Two atoms in a one-dimensional trap with a point barrier

Atoms A and B of masses 1 and 1 move on a continuous line, each in a harmonic trap with ħ = ω = 1, at whose centre sits a fixed point barrier C. Pairs repel by gδ(x − x′), with g(AB) = 5, g(AC) = 3 and g(BC) = 1. E is the lowest level of odd parity.

Bounds are rounded outwards (lower ones down, upper ones up). Gaps come from the printed numbers.

In mass-scaled coordinates this is a plane oscillator, where a pair of reduced mass μ makes a δ line of strength γ = g√μ: 5√(1/2) = 3.5355 for AB, 3√1 = 3.0000 for AC and 1√1 = 1.0000 for BC. Each ordering fills a wedge of angle φ, with cos²φ = (1/2) × 1/1² = 1/2 (45.00°) for BAC, cos²φ = (1/2) × 1/1² = 1/2 (45.00°) for ABC and φ = 90° for ACB. Free levels are 2, 2, 4, 4, 4, 4, 6, 6, …, and hard cores on all three pairs give 1 + 180°/90.00° in ACB, so 2 ≤ E ≤ 3.

In the free states with (1, 0) and (0, 1) quanta along and across AB, √π V = 3.5355 × [[1, 0], [0, 0]] + 3.0000 × [[1/2, 1/2], [1/2, 1/2]] + 1.0000 × [[1/2, −1/2], [−1/2, 1/2]] ≈ [[5.536, 1.000], [1.000, 2.000]], with eigenvalues 1.737 and 5.799, so first order estimates 2 + 1.737/√π = 2.980.

Weinstein weakens each line by letting it act on only n Hermite modes. With G their free resolvent, each negative eigenvalue of 1/γ + G(ε) is a level lifted above ε. Take ε = 2.51 and the mode x exp(−x²/2), which leaves 1.01 for the motion across. On one line G = Γ(−0.255)/2Γ(0.245) = −0.6523. Between lines whose directions differ by θ, √π G = Σⱼ C(2j, j) 4⁻ʲ cos²ʲ⁻¹θ (cos²θ − 2j sin²θ)/(2j + 2 − ε):
AB and AC, θ = 45.00°: √(1/2) × [−1/0.51 − (1/4)/1.49 − (9/32)/3.49 − (25/128)/5.49 − (245/2048)/7.49 + …], so the whole series gives G = −0.9073
AB and BC, θ = 45.00°: √(1/2) × [−1/0.51 − (1/4)/1.49 − (9/32)/3.49 − (25/128)/5.49 − (245/2048)/7.49 + …], so G = −0.9073
AC and BC, θ = 180° − 90.00°: G = 0 at a right angle.
On AB, AC and BC, 1/γ + G = [[0.2828 − 0.6523, −0.9073, −0.9073], [−0.9073, 0.3333 − 0.6523, 0], [−0.9073, 0, 1.0000 − 0.6523]], with eigenvalues −1.51, −0.0098 and 1.18. Of two free levels under 2.51, none can stay, so E ≥ 2.51. At 2.56, [[−0.262, −0.840, −0.840], [−0.840, −0.212, 0], [−0.840, 0, 0.455]] lifts one of two, too few.

Rayleigh–Ritz with polynomials in each wedge's polar coordinates gives upper bounds. Gaps are relative to the shift from 2, about 0.516.
n | trial functions | lower | upper | gap | time
1 | 6 | 2.514 | 2.600 | 17% | 0.11 s
2 | 18 | 2.5156 | 2.5187 | 0.60% | 0.13 s
4 | 60 | 2.515886 | 2.515969 | 0.016% | 0.16 s
8 | 126 | 2.515940 | 2.515957 | 0.0033% | 0.22 s
16 | 270 | 2.5159522 | 2.5159556 | 0.00066% | 0.45 s
32 | 432 | 2.51595479 | 2.51595549 | 0.00014% | 1.2 s
So 2.51595479 ≤ E ≤ 2.51595549. Eight modes give 2.392 without AB (whose trial ⟨V⟩ is 0.009), 2.142 without AC (whose trial ⟨V⟩ is 0.083) and 2.204 without BC (whose trial ⟨V⟩ is 0.178).

The same methods enclose the other low levels of this symmetry.
level | free | bounds (lower at n = 8) | all cores hard
second | 2 | [3.576355, 3.576434] | 1 + 180°/45.00° ≈ 5.000 in BAC
third | 4 | [4.414073, 4.414097] | 1 + 180°/45.00° ≈ 5.000 in ABC
fourth | 4 | [4.522891, 4.522915] | 3 + 180°/90.00° ≈ 5.000 in ACB
fifth | 4 | [4.749898, 4.749900] | 1 + 360°/90.00° ≈ 5.000 in ACB
sixth | 4 | [5.47110, 5.47146] | 3 + 180°/45.00° ≈ 7.000 in BAC

Scaling all couplings:
g(AB), g(AC), g(BC) | lower at n = 16 | upper
0.5, 0.3, 0.1 | 2.0897100 | 2.0897102
2.5, 1.5, 0.5 | 2.3377008 | 2.3377020
10, 6, 2 | 2.6942565 | 2.6942627
50, 30, 10 | 2.9271565 | 2.9271603